3 particles with the screened vortex repulsion K₀(2r) in a periodic 2D cell

3 identical classical particles lie in a periodic cell of area 3, which is a 60° rhombus. They and their images interact by v(r) = K₀(2r). Enclose e₀, the least value of the energy per particle e.

Bounds, including the one on the difference from the infinite crystal, are rounded outwards (lower ones down, upper ones up). Gaps come from the printed bounds.

The edges are 1.861, 1.861, and the wave exp(2πik·x) with indices (n₁ n₂) has k² = q/2.598, where q = n₁² + n₂² − n₁n₂. Take Ewald's split v = s + w with s = ∫ exp(−τr²) exp(−1/τ) dτ/(2τ) over τ > π, and let a hat denote the Fourier transform. Then e = b + ½ Σ s(r) + ½ Σ m ŵ(k). The first sum is over a particle's partners and images, averaged over particles, and the second over k ≠ 0, with m = |Σ exp(2πik·x)|²/9. The constant is b = [ŵ(0) − w(0)]/2 = 0.3557348741. Both sums are nonnegative, so e₀ ≥ 0.3557.

A Bravais lattice fits if its reciprocal basis has integer indices with determinant ±3. The best found are:
basis | q | first three r (partners) | ½ Σ s | ½ Σ m ŵ | e, at most
(1 2) (1 −1) | 3, 3 | 1.075 (6), 1.861 (6), 2.149 (6) | 0.0068520850 | 0.0073513677 | 0.369938327
(1 0) (1 3) | 1, 7 | 0.62 (2), 1.241 (2), 1.641 (4) | 0.063 | 0.072 | 0.491
None of 302 numerical descents beats the first.

Following Delsarte and Yudin, move a function g(x) = Σ g_k cos(2πk·x)/3 from the first sum to the second. Both stay nonnegative if g lies below s summed over images and g_k ≥ −ŵ(k), and the bound rises by [g₀ − g(0)]/2. Linear programs find g, and Taylor bounds on boxes prove the inequality. Gaps are relative to the 0.0142 between b and the upper bound. Unused waves have g_k = 0, so their ½ Σ m ŵ is dropped, which is listed for the best trial on the same scale. The relaxed (dual) optimum can give an unused wave an impossible m ≤ −0.002, and the first with k² < 5.5 is named.
q up to | waves | lower bound | gap | dropped | violated | seconds
1 | 6 | 0.36257 | 52% | 52% | – | 0.04
4 | 18 | 0.36993645 | 0.013% | under 0.1% | – | 0.04 (second of two passes)
7 | 30 | no gain | – | under 0.1% | – | 0.03
13 | 54 | 0.369938321 | 4.2×10⁻⁵% | under 0.1% | – | 0.03 (second of two passes)
So 0.369938321 ≤ e₀ ≤ 0.369938327. The smallest gaps also reflect the solver's tolerance, which tightens from row to row.

The waves of the best certificate, with m averaged over those related by symmetry (uncertified; 0 means zero within the solvers' tolerance):
indices | number | q | k | ŵ | ŵ + g_k | m, relaxed | m, trial
(1 1) | 6 | 1 | 0.620 | 0.0711 | 0.00215 | 0 | 0
(2 1) | 6 | 3 | 1.075 | 0.00245 | 0 | 1 | 1
(2 2) | 6 | 4 | 1.241 | 0.000560 | 0.00020 | 0 | 0
(3 2) | 12 | 7 | 1.641 | 8.73×10⁻⁶ | 9.0×10⁻⁵ | 0 | 0
(3 3) | 6 | 9 | 1.861 | 6.10×10⁻⁷ | 0 | 1 | 1
(4 2) | 6 | 12 | 2.149 | 1.22×10⁻⁸ | 0 | 1 | 1
(4 3) | 12 | 13 | 2.237 | 3.38×10⁻⁹ | 0.00010 | 0 | 0

The infinite triangular crystal has e = 0.3699383268. The trial matches that, and nothing in this cell is more than 5.8×10⁻⁹ lower.